A moment bootstrap for the attractive Hubbard model on the chain at n = 1

Spin-½ electrons move on an infinite one-dimensional lattice. The bonds are j–(j+1). Each site has two bonds.

  H = −Σ_bonds t T_ij + Σ_sites (U/2) q_i²,

with T_ij = Σ_σ (c†_iσ c_jσ + h.c.) and q_i = n_i − 1. Here t = 1 and U = −2. There is n = 1 electron per site, and e is the ground-state energy per site. Which families of operators raise the lower bound on e most?

Bounds on e are rounded outwards (lower ones down, upper ones up). Gaps and percentages come from the rounded bounds.

For any operators O_a, the matrix ⟨O_a† O_b⟩ is positive semidefinite. The expectation values (moments) of a ground state averaged over the symmetries of H, particle–hole included, obey this. So the least energy of all symmetric moments that do, and that have the given density, is a lower bound, which a sum of squares certifies. The equation of motion
  [c_1↑, H] = −[c_0↑ + c_2↑] − 2(n_1↓ − ½) c_1↑
suggests which O to try.

Positive density matrices on single bonds, kept throughout, give e ≥ −2.56156. At that optimum the amplitudes g = ⟨c†_i↑ c_j↑⟩ around a site have Σg² = 2 × 0.4851² ≈ 0.471, above Pauli's limit ⟨n↑⟩(1 − ⟨n↑⟩) = 0.500 × 0.500 ≈ 0.250. Operators are taken from windows: those of radius 0 to 10, counted in bonds, around the sites 0 1 2 3 4 5 6 7 hold 8, 10, 12, 14, …, 26 and 28 sites. Taking as O every c_i and c†_i in the largest window gives −2.16096. That optimum has Σg² = 2 × 0.31898² ≈ 0.203. The site is empty, spin up, spin down or doubly occupied with probabilities 0.4425, 0.0575, 0.0575 and 0.4425, for which Cauchy–Schwarz allows 0.0575(√0.4425 + √0.4425)² ≈ 0.102, so no state has these moments. Adding b_iσ = (2n_i,−σ − 1)c_iσ gives −1.90285. With windows of radius 0, 1, 2, 3, 5, 8 and 10 this bound is −1.91422, −1.90771, −1.90507, −1.90391, −1.90311, −1.90288 and −1.90285.

Upper bounds come from trial states. Uncorrelated sites, filled at random so as to minimize just the on-site terms, have energy −1. A BCS state (on-site pair amplitudes up to 0.17) gives e ≤ −1.78258. Matrix-product states of bond dimension 16, 40 and 100 give e ≤ −1.83918, −1.84386 and −1.84429. A gap is the distance from a lower bound to −1.84429, relative to the energy −1 + 1.84429 = 0.84429 gained over the uncorrelated sites.

Each round now tries every remaining family and keeps the best. One-site operators fill the window of radius 7, and the others that of radius 6, which has 19 bonds. Here a pair i, j is a bond; a triple i, j, k is any three connected sites; l is two bonds from i; S is the spin. Adjoints and all spin components are included. The 4-site ρ is the density matrix of the sites 0 1 2 3. A ground state also has ⟨[H, O]⟩ = 0, which is tried for number-conserving O of low degree whose equation needs no new moments. Trials above a size limit were skipped. Each entry is the rise of the rounded lower bound, in percent of the distance 0.05856 from −1.90285 to the upper bound, and 0 stands for anything under 0.05.
family | new moments at first | round 1 | round 2 | round 3 | round 4 | round 5
{n_i, n_i², S_i, c†_i c_j} | 150 | 2.0 | 4.2 | 3.8 | 0.4 | 0.1
{c_i c_i, c_i c_j} | 56 | 0 | 0.4 | 0.1 | 0.2 | 0
q_i c_j | 72 | 13.4 | 3.8 | 8.1 | 5.2 | not tried
S_i c_j | 98 | 18.0 | 10.4 | 10.0 | kept | kept
c†_i c_j c_j | 72 | 8.4 | 6.8 | 9.9 | 7.6 | kept
S_i b_j | 98 | 16.5 | 2.6 | 2.8 | 6.1 | not tried
q_i b_j | 72 | 9.9 | 3.7 | 3.1 | 0.6 | not tried
c†_i c_j c_k | 363 | 9.2 | 13.8 | kept | kept | kept
S_i S_l | 52 | 0 | 0 | 0 | 0 | 0
4-site ρ | 252 | 40.6 | kept | kept | kept | kept
⟨[H, O]⟩ = 0 | 0 | no equations | 1.3 | 0.6 | 1.3 | 0.1
Once c†_i c_j c_k is in, the gain from q_i c_j grows from 3.8% to 8.1%. Most of what S_i b_j offered in round 1 is also supplied by 4-site ρ. Most of what q_i c_j offered in round 1 is also supplied by 4-site ρ.

In the ladder each row adds to those above it. The last columns are some uncertified means at one optimum. Sums and limits use their unrounded values.
added | moments | largest matrix | seconds for this solve alone | lower bound | gap | q_i² | T_ij | S_i·S_j | Σg² | its Cauchy–Schwarz limit
bonds only | 7 | 4 | <0.1 | −2.56156 | 85% | 0.621 | 1.940 | −0.284 | 0.471 | 0.235
c_i | 20 | 28 | <0.1 | −2.16096 | 38% | 0.885 | 1.276 | −0.086 | 0.203 | 0.102
b_i | 46 | 56 | <0.1 | −1.90285 | 6.9% | 0.718 | 1.184 | −0.147 | 0.175 | 0.202
4-site ρ | 298 | 56 | 0.3 | −1.87910 | 4.1% | 0.677 | 1.202 | −0.108 | 0.181 | 0.219
c†_i c_j c_k | 640 | 164 | 2 | −1.87104 | 3.2% | 0.671 | 1.201 | −0.106 | 0.180 | 0.221
S_i c_j | 872 | 202 | 4 | −1.86516 | 2.5% | 0.671 | 1.194 | −0.103 | 0.178 | 0.221
c†_i c_j c_j | 1064 | 240 | 7 | −1.86069 | 1.9% | 0.667 | 1.193 | −0.103 | 0.178 | 0.222
⟨[H, O]⟩ = 0 | 1064 | 240 | 8 | −1.86061 | 1.9% | 0.666 | 1.195 | −0.105 | 0.178 | 0.223
all the others at once | 2210 | 354 | 32 | −1.85657 | 1.5% | 0.655 | 1.202 | −0.104 | 0.180 | 0.226
A spin with two neighbours has Σ_j S_i·S_j ≥ −1. In the row 'b_i', a site holds a spin with probability 0.282, which allows −0.282, yet the sum is −0.295. The later rows respect this to 0.01.

From the bound −1.86061 after round 5, leaving out c_i costs 0.02454; b_i costs 0.01191; c†_i c_j c_k costs 0.00626; S_i c_j costs 0.00447; 4-site ρ costs 0.00423; c†_i c_j c_j costs 0.00381; ⟨[H, O]⟩ = 0 costs 0.00008.

The gap 0.01228 of the best bound splits among the terms of H by the difference of their uncertified means:
term | coefficient per site | mean in the bound | in the best trial state | part of the gap
q_i² | −1 | 0.6550 | 0.6493 | 0.0057
T_ij | −1 | 1.2016 | 1.1950 | 0.0066

Result: −1.85657 ≤ e ≤ −1.84429, a gap of 1.5%. The best mean-field energy found, −1.78258, is too high by 0.06171 to 0.07399.